Exactly solvable pieces for the spin-1/2 Heisenberg model on the bilayer square-kagome lattice, J = (1, 1, 1, 1)

Spins 1/2 sit on the infinite bilayer square-kagome lattice. Its 2D cell has twelve sites (A1 to A4, B1 to B8), and B4(0,1) is B4 shifted by (0,1) cells. Each cell's 30 bonds form four symmetry classes:
class 1, J₁ = 1: A1–B1, A1–B2, A1–B4(0,1), A1–B5(0,1), A2–B3, A2–B6(0,1), A2–B7, A2–B8(0,1), A3–B1, A3–B2(−1,0), A3–B4, A3–B5(−1,0), A4–B3(−1,0), A4–B6, A4–B7, A4–B8(−1,0) (in a layer, making separate nets)
class 2, J₂ = 1: B1–B2, B1–B4, B2–B5, B3–B7, B3–B8, B4–B5, B6–B7, B6–B8 (in a layer, making squares)
class 3, J₃ = 1: A1–A2, A3–A4 (rungs, making dimers)
class 4, J₄ = 1: B1–B7, B2–B3, B4–B6, B5–B8 (rungs, making dimers)
H = Σ J Sᵢ·Sⱼ counts each bond once, with ħ = 1. Bound the ground-state energy per site, e.

Let cₖ be the mean of ⟨S·S⟩ over class k. The classes have 4/3, 2/3, 1/6 and 1/3 bonds per site, so e = (4/3)c₁ + (2/3)c₂ + (1/6)c₃ + (1/3)c₄. An operator inequality on a small piece, averaged over its symmetry copies, constrains c₁, c₂, c₃ and c₄ in any state. Minimizing e under such constraints gives a lower bound. A piece's sites are numbered as listed, and a sum of spins shares its letter with its quantum number.

Single bonds allow −3/4 ≤ c₁, c₂, c₃, c₄ ≤ 1/4, so e ≥ −15/8, with the optimum c = (−3/4, −3/4, −3/4, −3/4).

Stars.
(a) On the five-arm star {A1, A2, B1, B2, B4(0,1), B5(0,1)}, K = S₂+…+S₆ and T = S₁+K give S₁·K = (1/2)T(T+1) − (1/2)K(K+1) − 3/8, with minimum −7/4 at (K, T) = (5/2, 2) (next −5/4 at (3/2, 1), then −3/4 at (1/2, 0)). Its bonds 1–3, 1–4, 1–5, 1–6 (class 1) and 1–2 (class 3) give 4c₁ + c₃ ≥ −7/4, which the last optimum's −15/4 violates.
(b) The five-arm star {B1, A1, A3, B2, B4, B7} has the levels of (a). Its bonds 1–2, 1–3 (class 1), 1–4, 1–5 (class 2) and 1–6 (class 4) give 2c₁ + 2c₂ + c₄ ≥ −7/4, which the last optimum's −15/4 violates.
By (a) and (b), e = (1/6)(4c₁ + c₃) + (1/3)(2c₁ + 2c₂ + c₄) ≥ −7/24 − 7/12 = −7/8, now at c = (−1/4, −1/4, −3/4, −3/4).

Simplices gain nothing, as c = (−1/4, −1/4, −3/4, −3/4) still satisfies the one inequality kept for these pieces: 2c₁ + c₂ ≥ −3/4, from equal weights on the triangle {A1, B1, B2}.

Complete multipartite pieces gain nothing, as c = (−1/4, −1/4, −3/4, −3/4) still satisfies all 3 inequalities kept for these pieces, which aren't listed here.

Pieces with weighted inner bonds.
(c) On the tailed triangle {B1, B7, A1, B2}, K = S₃+S₄, L = S₂+K and T = S₁+L give 2S₁·L + S₃·S₄ = T(T+1) − L(L+1) + (1/2)K(K+1) − 3/2, with minimum −9/4 at (K, L, T) = (0, 1/2, 0) and (1, 3/2, 1) (next −5/4 at (1, 1/2, 0)). Its bonds 1–3, 3–4 (class 1), 1–4 (class 2) and 1–2 (class 4), counted with their weights, give 3c₁ + 2c₂ + 2c₄ ≥ −9/4, which the last optimum's −11/4 violates.
(d) On the 6-site piece {A1, A2, B1, B2, B4(0,1), B5(0,1)}, K = S₃+S₄, L = S₅+S₆, M = S₂+K+L and T = S₁+M give 2S₁·M + S₅·S₆ + S₃·S₄ = T(T+1) − M(M+1) + (1/2)L(L+1) + (1/2)K(K+1) − 9/4, with minimum −3 at (K, L, M, T) = (0, 0, 1/2, 0), (0, 1, 3/2, 1) and (1, 1, 5/2, 2) (next −2 at (0, 1, 1/2, 0) and (1, 1, 3/2, 1)), up to swapping like groups of sites. Its bonds 1–3, 1–4, 1–5, 1–6 (class 1), 3–4, 5–6 (class 2) and 1–2 (class 3), counted with their weights, give 8c₁ + 2c₂ + 2c₃ ≥ −3, which the last optimum's −4 violates.
(e) The 6-site piece {B1, B7, A1, B2, A3, B4} has the levels of (d). Its bonds 1–3, 1–5, 3–4, 5–6 (class 1), 1–4, 1–6 (class 2) and 1–2 (class 4), counted with their weights, give 6c₁ + 4c₂ + 2c₄ ≥ −3, which the last optimum's −4 violates.
By c₃ ≥ −3/4, (c), (d) and (e), e = (1/30)c₃ + (1/15)(3c₁ + 2c₂ + 2c₄) + (1/15)(8c₁ + 2c₂ + 2c₃) + (1/10)(6c₁ + 4c₂ + 2c₄) ≥ −1/40 − 3/20 − 1/5 − 3/10 = −27/40, now at c = (−3/20, −3/20, −3/4, −3/4).

Trial states give upper bounds.
Point the spins in a plane, with A1 at 0°, A2 at 180°, A3 at 0°, A4 at 180°, B1 at 120°, B2 at 240°, B3 at 60°, B4 at 240°, B5 at 120°, B6 at 60°, B7 at 300°, B8 at 300° in every cell. Then c₁ = (1/4)cos 120°, c₂ = (1/4)cos 120°, c₃ = (1/4)cos 180° and c₄ = (1/4)cos 180°, so e ≤ −3/8 = −0.375.
Or isolate the squares {A1, B7, A2, B1}, {A3, B6, A4, B4} and {B2, B8, B3, B5}, repeated in every cell. Rotation-averaged ground states make all other bonds vanish. On {A1, B7, A2, B1}, K = S₁+S₂, L = S₃+S₄ and T = K+L give K·L = (1/2)T(T+1) − (1/2)L(L+1) − (1/2)K(K+1), with minimum −2 at (K, L, T) = (1, 1, 0). So e ≤ (−3 × 2)/12 = −1/2 = −0.5.

Each row keeps the pieces above it, except in the last column. Gaps run from the exact fractions above to the −1/2 of the product of pieces, relative to its magnitude.
pieces added | inequalities kept for these pieces (the strongest for each left side) | e ≥ | gap | e ≥ from these and single bonds
single bonds | 8 | −1.8750 | 275% | −1.8750
stars | 17 | −0.8750 | 75% | −0.8750
simplices | 1 | −0.8750 | 75% | −0.8750
complete multipartite pieces | 3 | −0.8750 | 75% | −1.5000
pieces with weighted inner bonds | 25 | −0.6750 | 35% | −0.6750
The last column also rests on:
  2c₁ + c₃ + c₄ ≥ −2, from equal weights on the square {A1, B3, A2, B2} (opposite corners first)
  2c₂ + 2c₄ ≥ −2, from equal weights on the square {B1, B3, B2, B7} (opposite corners first)
  4c₂ ≥ −2, from equal weights on the square {B1, B5, B2, B4} (opposite corners first)
  for simplices, e = (1/6)c₃ + (1/3)c₄ + (2/3)(2c₁ + c₂) ≥ −1/8 − 1/4 − 1/2 = −7/8
  for complete multipartite pieces, e = c₁ + (1/6)(2c₁ + c₃ + c₄) + (1/12)(2c₂ + 2c₄) + (1/8)(4c₂) ≥ −3/4 − 1/3 − 1/6 − 1/4 = −3/2
Of the inequalities kept in all rows together, 37 aren't printed above, as no bound in the table needs them.

So −0.6750 ≤ e ≤ −0.5000. With e ≤ −1/2, single bonds and the lettered inequalities force c₁ ≥ −0.500.

Varying J₂ alone also uses:
  2c₂ ≥ −1, from equal weights on the two-arm star {B1, B2, B4}
  2c₁ + c₄ ≥ −5/4, from equal weights on the three-arm star {B1, A1, A3, B7}
  3c₁ + 4c₂ + 2c₄ ≥ −11/4, from weights 2 (1–2, 1–3, 1–4, 1–5) and 1 (4–5) on the 5-site piece {B1, B4, B7, A1, B2}
The bound is then a broken line:
J₂ | optimal c | e ≥
0 to 1/4 | (−3/8, 1/4, −1/4, −1/2) | −17/24 + (1/6)J₂
1/4 to 11/12 | (−1/4, 0, −1/2, −3/4) | −2/3
11/12 to 9/8 | (−3/20, −3/20, −3/4, −3/4) | −23/40 − (1/10)J₂
9/8 to 5/4 | (−1/12, −5/12, −3/4, −5/12) | −3/8 − (5/18)J₂
5/4 to 2 | (−1/12, −1/2, −2/3, −1/4) | −11/36 − (1/3)J₂